Using the spin of an open shell in a 2-RDM bound: 5 electrons in 5 orbitals of CH₃O···H···SiH₃ with H1 1.36 Å from O and 1.58 Å from Si

The reacting complex CH₃O···H···SiH₃, with H1 1.36 Å from O and 1.58 Å from Si, in a straight line. Bond lengths in Å: O–C 1.41. We keep 5 electrons in 5 localized ROHF/cc-pVDZ orbitals of the doublet, and freeze the other 30. Filled in the mean field: 1 = σ(O–C), 2 = σ(O–H1–Si). Half filled: 3 = p(O) + sp(Si). Empty: 4 = σ*(H1–Si), 5 = σ*(O–C).

H = Σ h_pq E_pq + ½ Σ (pq|rs)(E_pq E_rs − δ_qr E_ps), where E_pq = a_p†a_q + b_p†b_q, and a and b annihilate up and down electrons. Our bounds are for this finite model, defined by these rounded integrals, with h_pq = h_qp, (pq|rs) = (qp|rs) = (rs|pq) and all others zero. Repulsion integrals under 8 were replaced by their mean field. All energies are in millihartree.
h11 = −2967, h22 = −2109, h33 = −2280, h44 = −1288, h55 = −1711, h12 = −81, h13 = 62, h14 = 18, h15 = −330, h23 = 341, h24 = −204, h25 = −10, h34 = −241, h45 = 3
(11|11) = 829, (11|22) = 314, (11|33) = 573, (11|44) = 286, (11|55) = 691, (22|22) = 542, (22|33) = 385, (22|44) = 492, (22|55) = 281, (33|33) = 622, (33|44) = 355, (33|55) = 493, (44|44) = 484, (44|55) = 258, (55|55) = 656
(13|13) = 45, (15|15) = 177, (23|23) = 86, (24|24) = 112, (34|34) = 50, (35|35) = 23
(11|12) = 11, (11|15) = 101, (11|23) = −133, (11|24) = 21, (11|34) = 113, (11|45) = 10, (22|13) = −25, (22|14) = −9, (22|15) = 46, (22|23) = 35, (22|24) = 107, (22|25) = 10, (22|34) = 14, (33|12) = 8, (33|13) = −13, (33|15) = 150, (33|23) = −126, (33|24) = 28, (33|34) = 114, (33|35) = 11, (33|45) = 13, (44|13) = −21, (44|14) = −8, (44|15) = 46, (44|23) = 29, (44|24) = 100, (44|25) = 9, (44|34) = 8, (55|15) = 28, (55|23) = −108, (55|24) = 18, (55|34) = 93, (55|45) = 12
(12|13) = −16, (12|35) = −10, (13|14) = 13, (13|25) = −9, (13|35) = 27, (13|45) = 9, (14|35) = 9, (15|23) = −48, (15|34) = 44, (15|35) = 12, (23|34) = −53, (24|34) = 19, (35|45) = 8

How cheaply can we narrow the window on the energy E of the lowest doublet, and how much comes from its spin alone? The variational 2-RDM (two-electron reduced density matrix) lower bound, or bootstrap, is a semidefinite program. Its unknowns are the one- and two-body moments (expectation values), and it minimizes ⟨H⟩ under conditions that the true state meets. The moments that it finds, the minimizer, need not be those of any state. They can be taken real, and averaged over spin rotations. For an open shell, averaging over rotations makes the program smaller but the bound weaker. We start with the sum rules ⟨N⟩ = 5, ⟨E_pq N⟩ = 5⟨E_pq⟩ and ⟨S²⟩ = ¾, and with ⟨O†O⟩ ≥ 0 for every O that removes two electrons (the P condition), adds two (Q) or moves one (G). Our plan from the start is to take the state with Sz = S in place of the average over rotations. In the first step we compare that with some cheap conditions, and then we set a target for the gap. At each later step we try further conditions, going on to larger ones, up to a limit, if none gains much. We shortlist them by their results, and from that list keep the cheapest that meets the target, or else the cheapest that gains at least two thirds as much as the best.

For orbital 1, say, α1 = a1†a1, β1 = b1†b1, α1′ = 1 − α1, n1 = E11, m1 = 2 − n1, q1 = n1 − 1, S1 is its spin, and z1, s1 and d1 project on zero, single and double occupation. A configuration lists the number of electrons in each orbital. The upper bound comes from a trial state, here the lowest doublet eigenvector, at −8056.540. Its main configurations, with their weights rounded down, are 22100 96.8%, 21110 1.0%, 02102 0.69%, 20120 0.65%, 21200 0.18%, 12101 0.14%. Numbers are computed in floating point unless they are called proved. Proved bounds are rounded outwards. Unproved energies and gains can be off by 1 in their last digit, as we round them so that they add up. Working uses the printed numbers, an expectation value given without working uses the unrounded moments, and a 0 may be a small number rounded.

Step 1. P, Q and G give −8061.988, which leaves a gap of 5.448. We show a few of the moments, rounded, in units of 10⁻⁴. We mostly pick ones that differ a lot from the trial state's, or that a test below depends on.
moment | meaning | trial state | minimizer
d5 | σ*(O–C) doubly occupied | 72 | 97
m1m2 | holes in σ(O–C) times holes in σ(O–H1–Si) | 18 | 94
m1n5 | holes in σ(O–C) times electrons in σ*(O–C) | 320 | 407
m2n5 | holes in σ(O–H1–Si) times electrons in σ*(O–C) | 18 | 98
S2·S5 | spin correlation of σ(O–H1–Si) and σ*(O–C) | 2 | 18
E42² | a pair from σ(O–H1–Si) to σ*(H1–Si) | −1608 | −1918
E31E53 | electrons from σ(O–C) to orbital 3 and from orbital 3 to σ*(O–C) | −421 | −743
Against the trial state, the minimizer changes the terms of H that move no electrons by +6.11. Among the others, it saves most on moving a pair from σ(O–H1–Si) to σ*(H1–Si) (−3.47), then an electron from σ(O–C) to σ*(O–C) (−2.03), then a pair from σ(O–C) to σ*(O–C) (−1.97).

In this step we search separately for inequalities that involve the total spin, and reserve up to two numbered tests for them, even if other kinds of test promise more. To find the other numbered tests, we scan thousands of simple inequalities and equations at the minimizer, and pick a few that it breaks, favouring short ones with a large estimated gain. For contrast, we sometimes add one that it meets.

(1) While σ(O–C) holds one electron, the other orbitals have spin 0 or 1, to make ½ in all. Then S1·S = ½(S² + S1² − (S − S1)²) is ¾ or −¼. So S1·S ≥ −¼ s1.
⟨S1·S⟩ = ⟨¾ s1 + S1·S2 + S1·S3 + S1·S4 + S1·S5⟩ = ¾(16) + (−8) + 1 + 7 + (−10) = 2
⟨¼ s1 + S1·S⟩ = ¼(16) + 2 = 6, so it holds. The trial state gives 19.8.

Erdahl's T1 condition is ⟨O†O + OO†⟩ ≥ 0 for any sum O of products of three annihilators. The three-body terms cancel.
(2) This tests the amplitude for moving an electron from σ(O–C) to σ*(O–C) with the T1 operators u = a1b3a5, v = a1b1a3 and w = a3a5b5, writing (u,v) for ⟨u†v + vu†⟩.
(u,u) = ⟨α1β3α5 + α1′β3′α5′⟩ = ⟨¼ m1 + ¼ n5 − ¼ m1q3 − ¼ m1n5 + ¼ q3n5 − ⅓ S1·S3 + ⅓ S1·S5 − ⅓ S3·S5⟩ = ¼(213) + ¼(214) − ¼(21) − ¼(407) + ¼(18) − ⅓(1) + ⅓(−10) − ⅓(−11) = 4.25
(v,v) = ⟨α1β1α3 + α1′β1′α3′⟩ = ⟨½ − ½ m1 + ½ q3 + z1 − ½ m1q3⟩ = 5000 − ½(213) + ½(9) + 98 − ½(21) = 4985.5
(w,w) = ⟨α3α5β5 + α3′α5′β5′⟩ = ⟨½ − ½ q3 − ½ n5 + d5 + ½ q3n5⟩ = 5000 − ½(9) − ½(214) + 97 + ½(18) = 4994.5
(u,v) = ⟨a5†b3†b1a3⟩ = ⟨⅙ E51 + ⅙ E51q3 + ⅓ E31E53⟩ = ⅙(−124) + ⅙(−44) + ⅓(−743) ≈ −276
(u,w) = ⟨−a3†b5†b3a1⟩ = ⟨−⅙ E51 − ⅙ E51q3 − ⅓ E31E53⟩ = −⅙(−124) − ⅙(−44) − ⅓(−743) ≈ 276
(v,w) = ⟨a5†b5†b1a1⟩ = ⟨½ E51²⟩ = ½(−1785) = −892.5
For O = 20u + v − w, (O,O) = 400(4.25) + 4985.5 + 4994.5 + 40(−276) − 40(276) − 2(−892.5) = −8615, which is impossible. The trial state gives 2523.

(3) The spin of σ(O–H1–Si) can couple to σ*(O–C) only while that holds one electron, and S2·S5 is −¾ in a singlet and ¼ in a triplet. So S2·S5 ≤ ¼ s5.
⟨¼ s5 − S2·S5⟩ = ¼(19) − 18 = −13.25, which is impossible. The trial state gives 6.2. Mixing in 13.25/19.45 ≈ 68% of the trial state would repair it, so alone it can close at most that much of the gap.

T2 is like T1, but for products of a creator followed by two annihilators. Three sets in braces give the orbitals for each of O's three factors. Doublet or quartet limits O to that spin. We can ask that a few orbitals have a positive reduced density matrix, with only the electron numbers and spins that the other orbitals can complete. Its higher moments are new unknowns, shared with any other condition on those orbitals.
A condition's cost is its number of Lagrange multipliers: one for an equation or inequality, and r(r + 1)/2 for each spin block with r rows, which makes 1000 for P, Q and G. Its least eigenvalue is that of its matrix at the current minimizer, in the moments' units, with a row for each distinct product of operators. Its gain is the rise in the bound when we add it and solve again. A density matrix has a row for each allowed state. Higher moments are chosen to make the least eigenvalue as large as possible, even where kept conditions share them.
Instead of averaging over rotations, we can take the member |ψ⟩ of the multiplet with Sz = S. Its up and down moments are then separate unknowns, the sum rules say that N↑ − 3, N↓ − 2 and S₊ = Σ a_p†b_p annihilate it, and each block has one change in Sz instead of one spin.
To search for good orbitals for a type of condition, we estimate the gains of many choices, solve with up to three of the most promising, and list the best. Other candidates may just take the orbitals of a numbered test. In all we solve with 15 conditions, and list 8.
condition | cost | least eigenvalue | gain
(3) alone | 1 | – | 0.052
(2) with any coefficients | 6 | −22 | 0.512
(3) for every choice of orbitals | 20 | – | 0.059
quartet T2 on {1,3}†{1,3,5}{2,3,5} | 78 | −17 | 0.498
density matrix of {1,3,5} | 103 | −3.4 | 1.244
T1 on {1,5}{1,5}{1,2,3,4} | 111 | −35 | 2.222
T2 on {1,5}†{3,5}{1,2,3,5} | 355 | −44 | 1.384
P, Q and G for Sz = S | 2795 | – | 3.881
Taking Sz = S gains most in this table, but we put a low cap on the others' cost. Adding all of T1 instead would gain 4.438 at a cost of 875. As planned, we take Sz = S from now on, and the gap falls to 1.567. We set a target of 0.1.

Step 2. The unit is now 10⁻⁵.
moment | meaning | trial state | minimizer
m1n5 | holes in σ(O–C) times electrons in σ*(O–C) | 3199 | 3481
m2n5 | holes in σ(O–H1–Si) times electrons in σ*(O–C) | 182 | 819
α3 − β3 | spin density of orbital 3 | 97818 | 97739
α4 − β4 | spin density of σ*(H1–Si) | 856 | 928
E51E43 | electrons from σ(O–C) to σ*(O–C) and from orbital 3 to σ*(H1–Si) | −3545 | −4526

The negative eigenvalues of the whole T1 matrix, over spin orbitals, add up to −4291 in those units, with most weight on products of the orbitals 135 (11%), 123 (8%), 245 (7%) and 145 (7%). Those of T2 add up to −22346, led by 3†15 (4%), 1†15 (4%), 5†15 (4%) and 1†13 (4%).

(4) X = α5 + β5 − β1′ takes integer values, so X(X − 1) ≥ 0.
⟨½X(X − 1)⟩ = ⟨β1′ − β1′α5 − β1′β5 + α5β5⟩ = 1015 − 895 − 929 + 779 = −30, which is impossible. The trial state gives 15. So alone it can close at most 30/45 ≈ 67% of the gap.

(5) In a doublet, the spins of σ(O–H1–Si) and σ*(H1–Si) are correlated equally along every axis, since S2·S4 − 3 S2z S4z has spin 2, which can't couple ½ to ½.
⟨S2·S4 − 3 S2z S4z⟩ = ⟨½ α2′α4 − ½ β2′α4 − ½ α2′β4 − a2†b4†b2a4 + ½ β2′β4⟩ = ½(853) − ½(1542) − ½(691) − (−183) + ½(931) = −41.5, which is impossible.

T2′ extends T2 by letting each of its two squares add its own single annihilators, on any of the same orbitals, to O. Braces limit O to some orbitals. Spin-resolved P, Q and G count only the part of O|ψ⟩ whose spin equals its Sz = M ≥ 0. With O′ = [S₊, O] and O″ = [S₊, O′], its squared norm is ⟨O†O⟩ − ⟨O′†O′⟩/(2M + 2) + ⟨O″†O″⟩/(2(2M + 2)(2M + 3)). The quadrupole sum rules say that all two-body operators of spin 2 have zero expectation in a doublet.
We solve with 13 conditions, and list 9.
condition | cost | least eigenvalue | gain
(4) alone | 1 | – | 0.034
T1 on {1,5} | 6 | −30 | 0.034
density matrix of {1,5} | 26 | – | 0.034
quadrupole sum rules | 55 | – | 0.206
T2 on {2,3,4}†{1,5}{1,5} | 252 | −218 | 0.495
T2′ on {2,3}†{5}{1,5} | 278 | −177 | 0.245
spin-resolved Q | 380 | −196 | 0.084
spin-resolved P | 380 | −228 | 0.047
spin-resolved G | 1600 | −338 | 0.534
We keep T2 on {2,3,4}†{1,5}{1,5}, and the gap falls to 1.072.

Step 3. The unit is now 10⁻⁴.
moment | meaning | trial state | minimizer
m1n5 | holes in σ(O–C) times electrons in σ*(O–C) | 320 | 336
m2n5 | holes in σ(O–H1–Si) times electrons in σ*(O–C) | 18 | 97
α3 − β3 | spin density of orbital 3 | 9782 | 9770
α5 − β5 | spin density of σ*(O–C) | 8 | 15
E51E43 | electrons from σ(O–C) to σ*(O–C) and from orbital 3 to σ*(H1–Si) | −354 | −406

The negative eigenvalues of T2 add up to −1360, led by 1†15 (4%), 3†15 (3%), 4†23 (3%) and 2†34 (3%).

(6) This tests the amplitude for moving an electron from σ(O–H1–Si) to σ*(H1–Si) with the T1 operators u = a1a5b5, v = a3a4b5, w = a1b3a4 and x = a1b2a3.
(u,u) = ⟨α1α5β5 + α1′α5′β5′⟩ = ⟨α1′ − α1′α5 − α1′β5 + α5β5⟩ = 87 − 87 − 73 + 74 = 1
(v,v) = ⟨α3α4β5 + α3′α4′β5′⟩ = ⟨1 − α3 − α4 − β5 + α3α4 + α3β5 + α4β5⟩ = 10000 − 9892 − 177 − 89 + 75 + 77 + 22 = 16
(w,w) = ⟨α1β3α4 + α1′β3′α4′⟩ = ⟨α1′ − α1′β3 − α1′α4 + β3α4⟩ = 87 − 22 − 17 + 84 = 132
(x,x) = ⟨α1β2α3 + α1′β2′α3′⟩ = ⟨α3 + α1′β2′ − α1′α3 − β2′α3⟩ = 9892 + 29 − 80 − 111 = 9730
(u,v) = ⟨a3†a4†a5a1⟩ = 0
(u,w) = ⟨−a5†b5†b3a4⟩ = −15
(u,x) = ⟨−a5†b5†b2a3⟩ = 32
(v,w) = ⟨−a3†b5†b3a1⟩ = 25
(v,x) = ⟨a4†b5†b2a1⟩ = −26
(w,x) = ⟨a4†b3†b2a3⟩ = 848
For O = 19u − 13v + 10w − x, (O,O) = 361(1) + 169(16) + 100(132) + 9730 − 494(0) + 380(−15) − 38(32) − 260(25) + 26(−26) − 20(848) = −5057, which is impossible. The trial state gives 1753. So alone it can close at most 5057/6810 ≈ 74% of the gap.

We solve with 15 conditions, and list 11.
condition | cost | least eigenvalue | gain
(6) alone | 1 | – | 0.079
(6) with any coefficients | 10 | −7.8 | 0.090
density matrix of {1,2} | 26 | – | 0.000
quadrupole sum rules | 55 | – | 0.105
T2 on {1,2} | 116 | 12 | 0.000
T2 on {2,4}†{3}{1,5} | 176 | −6.5 | 0.072
T2′ on {1,5}†{3}{2,3} | 278 | −4.5 | 0.014
spin-resolved Q | 380 | −9.5 | 0.085
spin-resolved P | 380 | −7.1 | 0.040
density matrices of {1,3,5} and {2,3,4} | 410 | – | 0.549
spin-resolved G | 1600 | −14 | 0.330
We keep the density matrices of {1,3,5} and {2,3,4}, and the gap falls to 0.523.

Step 4. The unit is now 10⁻⁵.
moment | meaning | trial state | minimizer
m1n4 | holes in σ(O–C) times electrons in σ*(H1–Si) | 127 | 719
n4n5 | electrons in σ*(H1–Si) times electrons in σ*(O–C) | 116 | 703
α2 − β2 | spin density of σ(O–H1–Si) | 1099 | 1121
α3 − β3 | spin density of orbital 3 | 97818 | 97774
E51E43 | electrons from σ(O–C) to σ*(O–C) and from orbital 3 to σ*(H1–Si) | −3545 | −3855
Against the trial state, the minimizer changes the terms of H that move no electrons by +1.19. Among the others, it saves most on moving two electrons from σ(O–C) and orbital 3 to σ*(H1–Si) and σ*(O–C) (−0.33), then a pair from σ(O–C) to σ*(O–C) (−0.24), then two electrons from σ(O–C) and σ(O–H1–Si) to orbital 3 and σ*(O–C) (−0.22).

The negative eigenvalues of T1 add up to −1299, led by 245 (11%), 124 (10%), 135 (10%) and 234 (8%). Those of T2 add up to −5955, led by 5†15 (5%), 1†15 (4%), 3†15 (4%) and 5†24 (4%).

(7) In a doublet, the spins of σ(O–C) and σ(O–H1–Si) are correlated equally along every axis, since 3 S1z S2z − S1·S2 has spin 2, which can't couple ½ to ½.
⟨3 S1z S2z − S1·S2⟩ = ⟨½ α1′α2′ − ½ β1′α2′ − ½ α1′β2′ + a1†b2†b1a2 + ½ β1′β2′⟩ = ½(114) − ½(154) − ½(280) + 31 + ½(225) = −16.5, which is impossible.

We solve with 14 conditions, and list 10.
condition | cost | least eigenvalue | gain
T1 on {1,2} | 6 | 97231 | 0.000
quadrupole sum rules | 55 | – | 0.067
density matrix of {1,2,4} | 205 | – | 0.075
spin-resolved P | 380 | −30 | 0.024
spin-resolved Q | 380 | −33 | 0.031
density matrices of {1,2,4} and {2,4,5} | 410 | – | 0.084
density matrices of {1,2,4}, {1,2,5} and {2,4,5} | 615 | – | 0.104
T1 on {1,2,3,5} | 620 | −68 | 0.178
T2 on {1,5}†{2,3,4}{2,3,4} | 642 | −73 | 0.151
spin-resolved G | 1600 | −33 | 0.073
We keep T1 on {1,2,3,5}, and the gap falls to 0.345.

Step 5. The unit is now 10⁻⁴.
moment | meaning | trial state | minimizer
m1n4 | holes in σ(O–C) times electrons in σ*(H1–Si) | 13 | 45
n4n5 | electrons in σ*(H1–Si) times electrons in σ*(O–C) | 12 | 45
α2 − β2 | spin density of σ(O–H1–Si) | 110 | 112
α3 − β3 | spin density of orbital 3 | 9782 | 9778
E41E53 | electrons from σ(O–C) to σ*(H1–Si) and from orbital 3 to σ*(O–C) | 70 | 35

The negative eigenvalues of T1 add up to −81, led by 124 (15%), 135 (10%), 234 (9%) and 245 (8%). Those of T2 add up to −330, led by 5†24 (5%), 5†15 (5%), 4†15 (4%) and 3†15 (4%).

(8) This tests the amplitude for moving two electrons from σ(O–C) and σ*(O–C) to orbital 3 and σ*(H1–Si) with the T2 operators u = a4†b1b5, v = a1†b1b2, w = a5†b3b5 and x = a5†b2b5.
(u,u) = ⟨β1α4′β5 + β1′α4β5′⟩ = ⟨β5 + β1′α4 − β1′β5 − α4β5⟩ = 87 + 17 − 86 − 16 = 2
(v,v) = ⟨α1′β1β2 + α1β1′β2′⟩ = ⟨α1′ − α1′β1′ − α1′β2′ + β1′β2′⟩ = 84 − 73 − 18 + 14 = 7
(w,w) = ⟨β3α5′β5 + β3′α5β5′⟩ = ⟨α5 − β3α5 + β3β5 − α5β5⟩ = 96 − 21 + 6 − 73 = 8
(x,x) = ⟨β2α5′β5 + β2′α5β5′⟩ = ⟨β5 + β2′α5 − β2′β5 − α5β5⟩ = 87 + 19 − 14 − 73 = 19
(u,v) = ⟨−a1†b5†b2a4⟩ = −3
(u,w) = ⟨−a4†b3†b1a5⟩ = 4
(u,x) = ⟨−a5†b1†b2a4⟩ = −1
(v,w) = 0
(v,x) = ⟨a1†b5†b1a5⟩ = 7
(w,x) = ⟨−b3†b2α5 + b3†b2β5⟩ = −(−3) + (−10) = −7
For O = 5u + 3v − 3w − 2x, (O,O) = 25(2) + 9(7) + 9(8) + 4(19) + 30(−3) − 30(4) − 20(−1) − 18(0) − 12(7) + 12(−7) = −97, which is impossible. The trial state gives 33.

(9) In a doublet, the spins of orbital 3 and σ*(H1–Si) are correlated equally along every axis, since 3 S3z S4z − S3·S4 has spin 2, which can't couple ½ to ½.
⟨3 S3z S4z − S3·S4⟩ = ⟨½ α3α4 − ½ β3α4 − ½ α3β4 + a3†b4†b3a4 + ½ β3β4⟩ = ½(83.77) − ½(75.48) − ½(87.58) + 38.99 + ½(0.96) = −0.175, which is impossible.

We solve with 26 conditions, and list 12. From a long list like this one we also drop some at random, but never the best of all.
condition | cost | least eigenvalue | gain
(8) with any coefficients | 10 | −1.9 | 0.003
quadrupole sum rules | 55 | – | 0.031
T2 on {1,2} | 116 | 8.0 | 0.000
density matrix of {1,2,4} | 205 | – | 0.031
spin-resolved Q | 380 | −1.2 | 0.010
spin-resolved P | 380 | −1.4 | 0.005
T2 on {1,5}†{2,3}{2,3,4} | 548 | −4.1 | 0.063
density matrices of {1,2,4}, {1,4,5} and {2,4,5} | 615 | – | 0.043
T1 on {1,3,4,5} | 620 | −3.7 | 0.084
T2 on {1,5}†{2,3,4}{2,3,4} | 642 | −5.8 | 0.077
spin-resolved G | 1600 | −2.1 | 0.040
all of T1 | 2660 | −7.2 | 0.258
We keep all of T1, and the gap falls to 0.087.

That meets the target. All three spin-resolved conditions and the quadrupole sum rules, in place of our additions, would leave 0.874. Leaving out each addition in turn would lose 0.000, 0.004, 0.000 and 0.258. So T1 on {1,2,3,5}, the costliest that the target can spare, could now be dropped, which would save 620 and leave a gap of 0.087. For comparison, P, Q and G for Sz = S would leave 0.091 with all of T1 at a cost of 2660, or 0.003 with all of T2′ at a cost of 36960.

For the conditions that we kept, the Lagrange multipliers write H as a constant plus terms with nonnegative expectation values (a sum-of-squares certificate, too long to print). Rounding them and the trial state, checking in exact arithmetic and rounding the result outwards proves −8056.628 ≤ E ≤ −8056.540.
Evaluating the certificate in the trial state shows where the remaining gap is, rounded so as to add up: 0.004 in P, 0.010 in Q, 0.049 in G, 0.006 in the density matrices of {1,3,5} and {2,3,4} and 0.018 in all of T1. The other conditions have under 0.001 each.